Ground-state bootstrap of a ring of quartic oscillators with one diagonal

On the whole of ℝ⁴, with ħ = 1, H = ½(p_x² + p_y² + p_z² + p_w²) + V and
  V = 0.5(x² + y² + z² + w²) + 0.25(x⁴ + y⁴ + z⁴ + w⁴) + [(x − w)⁴ + (x − y)⁴ + (x − z)⁴ + (y − z)⁴ + (z − w)⁴].
Bound the ground energy E₀ on both sides.

Bounds, including derived ones, are rounded outwards (lower ones down, upper ones up). Widths and growth factors come from the printed numbers, and keep two significant digits.

Expanded, V = 3.25x⁴ − 4x³y − 4x³z − 4x³w + 6x²y² + 6x²z² + 6x²w² − 4xy³ − 4xz³ − 4xw³ + 2.25y⁴ − 4y³z + 6y²z² − 4yz³ + 3.25z⁴ − 4z³w + 6z²w² − 4zw³ + 2.25w⁴ + 0.5x² + 0.5y² + 0.5z² + 0.5w². The ground state is invariant under (x, y, z, w) → (−x, −y, −z, −w), (y, w) → (w, y) and (x, z) → (z, x). The partial derivatives of V are
  V_x = 13x³ − 12x²y − 12x²z − 12x²w + 12xy² + 12xz² + 12xw² − 4y³ − 4z³ − 4w³ + x
  V_y = −4x³ + 12x²y − 12xy² + 9y³ − 12y²z + 12yz² − 4z³ + y
  V_z = −4x³ + 12x²z − 12xz² − 4y³ + 12y²z − 12yz² + 13z³ − 12z²w + 12zw² − 4w³ + z
  V_w = −4x³ + 12x²w − 12xw² − 4z³ + 12z²w − 12zw² + 9w³ + w
Stationarity, ⟨[H, O]⟩ = 0, gives
  O = xp_x: ⟨p_x²⟩ = 13⟨x⁴⟩ − 12⟨x³y⟩ − 12⟨x³z⟩ − 12⟨x³w⟩ + 12⟨x²y²⟩ + 12⟨x²z²⟩ + 12⟨x²w²⟩ − 4⟨xy³⟩ − 4⟨xz³⟩ − 4⟨xw³⟩ + ⟨x²⟩
  O = yp_y: ⟨p_y²⟩ = −4⟨x³y⟩ + 12⟨x²y²⟩ − 12⟨xy³⟩ + 9⟨y⁴⟩ − 12⟨y³z⟩ + 12⟨y²z²⟩ − 4⟨yz³⟩ + ⟨y²⟩
  O = xp_y − yp_x: −4⟨x⁴⟩ − ⟨x³y⟩ + 12⟨x²yz⟩ + 12⟨x²yw⟩ − 3⟨xy³⟩ − 12⟨xy²z⟩ − 12⟨xyw²⟩ − 4⟨xz³⟩ + 4⟨y⁴⟩ + 4⟨yz³⟩ + 4⟨yw³⟩ = 0
  O = xp_w − wp_x: −4⟨x⁴⟩ − ⟨x³w⟩ + 12⟨x²yw⟩ + 12⟨x²zw⟩ − 12⟨xy²w⟩ − 4⟨xz³⟩ − 12⟨xzw²⟩ − 3⟨xw³⟩ + 4⟨y³w⟩ + 4⟨z³w⟩ + 4⟨w⁴⟩ = 0
  O = yp_z − zp_y: −4⟨x³y⟩ + 4⟨x³z⟩ + 12⟨xy²z⟩ − 12⟨xyz²⟩ − 4⟨y⁴⟩ + 3⟨y³z⟩ + ⟨yz³⟩ − 12⟨yz²w⟩ + 12⟨yzw²⟩ − 4⟨yw³⟩ + 4⟨z⁴⟩ = 0
  O = zp_w − wp_z: −4⟨x³z⟩ + 4⟨x³w⟩ + 12⟨xz²w⟩ − 12⟨xzw²⟩ + 4⟨y³w⟩ − 12⟨y²zw⟩ + 12⟨yz²w⟩ − 4⟨z⁴⟩ − ⟨z³w⟩ − 3⟨zw³⟩ + 4⟨w⁴⟩ = 0
So E₀ = ⟨ε⟩, with ε = 9.75x⁴ − 12x³y − 12x³z − 12x³w + 18x²y² + 18x²z² + 18x²w² − 12xy³ − 12xz³ − 12xw³ + 6.75y⁴ − 12y³z + 18y²z² − 12yz³ + 9.75z⁴ − 12z³w + 18z²w² − 12zw³ + 6.75w⁴ + x² + y² + z² + w².

Every state has ⟨O†O⟩ ≥ 0, and the ground state also has ⟨O†[H, O]⟩ ≥ 0, as O cannot lower its energy. For O = ∂_x + W, with a polynomial W, these are ⟨P⟩ ≥ 0 and ⟨N⟩ ≥ 0, where
  P = xV_x + W² − W_x, N = ½V_xx − 2WV_x + 0.5|∇W|², and likewise in the other variables.

From below:
  O = ∂_x + 2.6x − 0.4y − 0.5z − 0.4w: P₁ = 13x⁴ − 12x³y − 12x³z − 12x³w + 12x²y² + 12x²z² + 12x²w² − 4xy³ − 4xz³ − 4xw³ + 7.76x² − 2.08xy − 2.6xz − 2.08xw + 0.16y² + 0.4yz + 0.32yw + 0.25z² + 0.4zw + 0.16w² − 2.6
  O = ∂_y − 0.4x + 2.2y − 0.4z − 0.1w: P₂ = −4x³y + 12x²y² − 12xy³ + 9y⁴ − 12y³z + 12y²z² − 4yz³ + 0.16x² − 1.76xy + 0.32xz + 0.08xw + 5.84y² − 1.76yz − 0.44yw + 0.16z² + 0.08zw + 0.01w² − 2.2
  O = ∂_z − 0.5x − 0.4y + 2.6z − 0.4w: P₃ = −4x³z + 12x²z² − 12xz³ − 4y³z + 12y²z² − 12yz³ + 13z⁴ − 12z³w + 12z²w² − 4zw³ + 0.25x² + 0.4xy − 2.6xz + 0.4xw + 0.16y² − 2.08yz + 0.32yw + 7.76z² − 2.08zw + 0.16w² − 2.6
  O = ∂_w − 0.4x − 0.1y − 0.4z + 2.2w: P₄ = −4x³w + 12x²w² − 12xw³ − 4z³w + 12z²w² − 12zw³ + 9w⁴ + 0.16x² + 0.08xy + 0.32xz − 1.76xw + 0.01y² + 0.08yz − 0.44yw + 0.16z² − 1.76zw + 5.84w² − 2.2
  ε − 0.5P₁ − 0.5P₂ − 0.5P₃ − 0.5P₄ = 3.25x⁴ − 4x³y − 4x³z − 4x³w + 6x²y² + 6x²z² + 6x²w² − 4xy³ − 4xz³ − 4xw³ + 2.25y⁴ − 4y³z + 6y²z² − 4yz³ + 3.25z⁴ − 4z³w + 6z²w² − 4zw³ + 2.25w⁴ − 3.165x² + 1.68xy + 2.28xz + 1.68xw − 2.085y² + 1.68yz + 0.12yw − 3.165z² + 1.68zw − 2.085w² + 4.8
This is 3.7 plus a sum of squares, whose exact Gram matrix has size 11.
Hence E₀ ≥ 3.7.

From above:
  O = ∂_x + 4.1x − 0.2y − 0.2z − 0.2w: N₅ = −106.6x⁴ + 103.6x³y + 103.6x³z + 103.6x³w − 103.2x²y² − 9.6x²yz − 9.6x²yw − 103.2x²z² − 9.6x²zw − 103.2x²w² + 37.6xy³ + 4.8xy²z + 4.8xy²w + 4.8xyz² + 4.8xyw² + 37.6xz³ + 4.8xz²w + 4.8xzw² + 37.6xw³ − 1.6y⁴ − 1.6y³z − 1.6y³w − 1.6yz³ − 1.6yw³ − 1.6z⁴ − 1.6z³w − 1.6zw³ − 1.6w⁴ + 11.3x² − 11.6xy − 11.6xz − 11.6xw + 6y² + 6z² + 6w² + 8.965
  O = ∂_y − 0.2x + 3.6y − 0.2z: N₆ = −1.6x⁴ + 33.6x³y − 1.6x³z − 91.2x²y² + 4.8x²yz + 90xy³ − 9.6xy²z + 4.8xyz² − 1.6xz³ − 64.8y⁴ + 90y³z − 91.2y²z² + 33.6yz³ − 1.6z⁴ + 6x² − 11.6xy + 6.3y² − 11.6yz + 6z² + 7.02
  O = ∂_z − 0.2x − 0.2y + 4.1z − 0.2w: N₇ = −1.6x⁴ − 1.6x³y + 37.6x³z − 1.6x³w + 4.8x²yz − 103.2x²z² + 4.8x²zw − 1.6xy³ + 4.8xy²z − 9.6xyz² + 103.6xz³ − 9.6xz²w + 4.8xzw² − 1.6xw³ − 1.6y⁴ + 37.6y³z − 1.6y³w − 103.2y²z² + 4.8y²zw + 103.6yz³ − 9.6yz²w + 4.8yzw² − 1.6yw³ − 106.6z⁴ + 103.6z³w − 103.2z²w² + 37.6zw³ − 1.6w⁴ + 6x² − 11.6xz + 6y² − 11.6yz + 11.3z² − 11.6zw + 6w² + 8.965
  O = ∂_w − 0.2x − 0.2z + 3.6w: N₈ = −1.6x⁴ − 1.6x³z + 33.6x³w + 4.8x²zw − 91.2x²w² − 1.6xz³ + 4.8xz²w − 9.6xzw² + 90xw³ − 1.6z⁴ + 33.6z³w − 91.2z²w² + 90zw³ − 64.8w⁴ + 6x² − 11.6xw + 6z² − 11.6zw + 6.3w² + 7.02
  −ε − 0.13N₅ − 0.15N₆ − 0.13N₇ − 0.15N₈ = 4.796x⁴ − 6.3x³y − 5.876x³z − 6.3x³w + 9.096x²y² − 0.096x²yz + 1.248x²yw + 8.832x²z² − 0.096x²zw + 9.096x²w² − 6.18xy³ + 0.192xy²z − 0.624xy²w − 0.096xyz² − 0.624xyw² − 5.876xz³ − 0.096xz²w + 0.192xzw² − 6.18xw³ + 3.386y⁴ − 6.18y³z + 0.416y³w + 9.096y²z² − 0.624y²zw − 6.3yz³ + 1.248yz²w − 0.624yzw² + 0.416yw³ + 4.796z⁴ − 6.3z³w + 9.096z²w² − 6.18zw³ + 3.386w⁴ − 5.049x² + 3.248xy + 3.016xz + 3.248xw − 3.505y² + 3.248yz − 5.049z² + 3.248zw − 3.505w² − 4.4369
This is −6.55 plus a sum of squares, whose exact Gram matrix has size 11.
Hence E₀ ≤ 6.55.

Give weight 1 to x, y, z and w and weight 2 to each momentum. Both conditions, for all O up to a total weight, and stationarity, for products of two such O, form a semidefinite program in the moments. Its least and greatest ⟨H⟩ bound E₀, and its duals are checked exactly. The width between the bounds is relative to the zero-point energy, E₀ − min V ≈ 4.61.

constraints | free moments | lower | upper | width | seconds
⟨V⟩ with position moments only | 19 | 0 | none | — | 0.06
weight 2, without ⟨O†[H, O]⟩ ≥ 0 | 18 | 3.82 | none | — | 0.07
weight 2 (19 operators) | 18 | 3.82 | 5.79 | 0.43 | 0.1
weight 3 (55 operators) | 56 | 4.6066 | 4.689 | 0.018 | 0.5
weight 4 (140 operators) | 138 | 4.611832 | 4.61276 | 2.0×10⁻⁴ | 4
weight 5 (316 operators) | 322 | 4.61185911 | 4.61185999 | 1.9×10⁻⁷ | 91

Trial states give E₀ ≤ 5.01 (Hartree product) and E₀ ≤ 4.61185933 (15 oscillator states a variable). The bootstrap's upper bound passes the first at weight 3.

With constraints left out at weight 3, each bound's distance from the opposite end of the best interval, [4.61185911, 4.61185933], grows by the factor in brackets:

restriction | lower | upper
momenta appear in no product | 4.594 (×3.4) | 5.60 (×13)
⟨O†O⟩ only without momenta | 2.06 (×490) | 5.64 (×13)
⟨O†O⟩ only to weight 2 | 3.82 (×150) | 5.79 (×15)
no O of weight 3 acts on x or z | 4.11 (×95) | 5.43 (×11)
no O of weight 3 acts on y or w | 4.12 (×94) | 5.52 (×12)

The same constraints bound other means. The further columns are uncertified.

mean of | certified at weight 3 | a loose optimum at weight 2, without ⟨O†[H, O]⟩ ≥ 0 | Hartree product state
x² | [0.1958, 0.2001] | 0.2263 | 0.14
y² | [0.2161, 0.2218] | 0.26 | 0.17
xy | [0.0643, 0.0666] | 0.062 | 0 within 10⁻⁴
yw | [0.0398, 0.0459] | 0.036 | 0 within 10⁻⁴
x⁴ | [0.1132, 0.1188] | 0.1270 | 0.059
p_x² | [1.577, 1.610] | 1.30 | 1.74

The loose optimum has ⟨x⁴⟩/⟨x²⟩² = 2.48, while the true ratio is in [2.82, 3.10]. The variance of x is at least 0.195, so the dipole sum rule makes its polarizability at least 4 × 0.195² ≥ 0.152. The harmonic approximation min V + ½Σω, with min V ≈ 0 and ω ≈ 1, 1, 1, 1, gives 2, which is provably too low.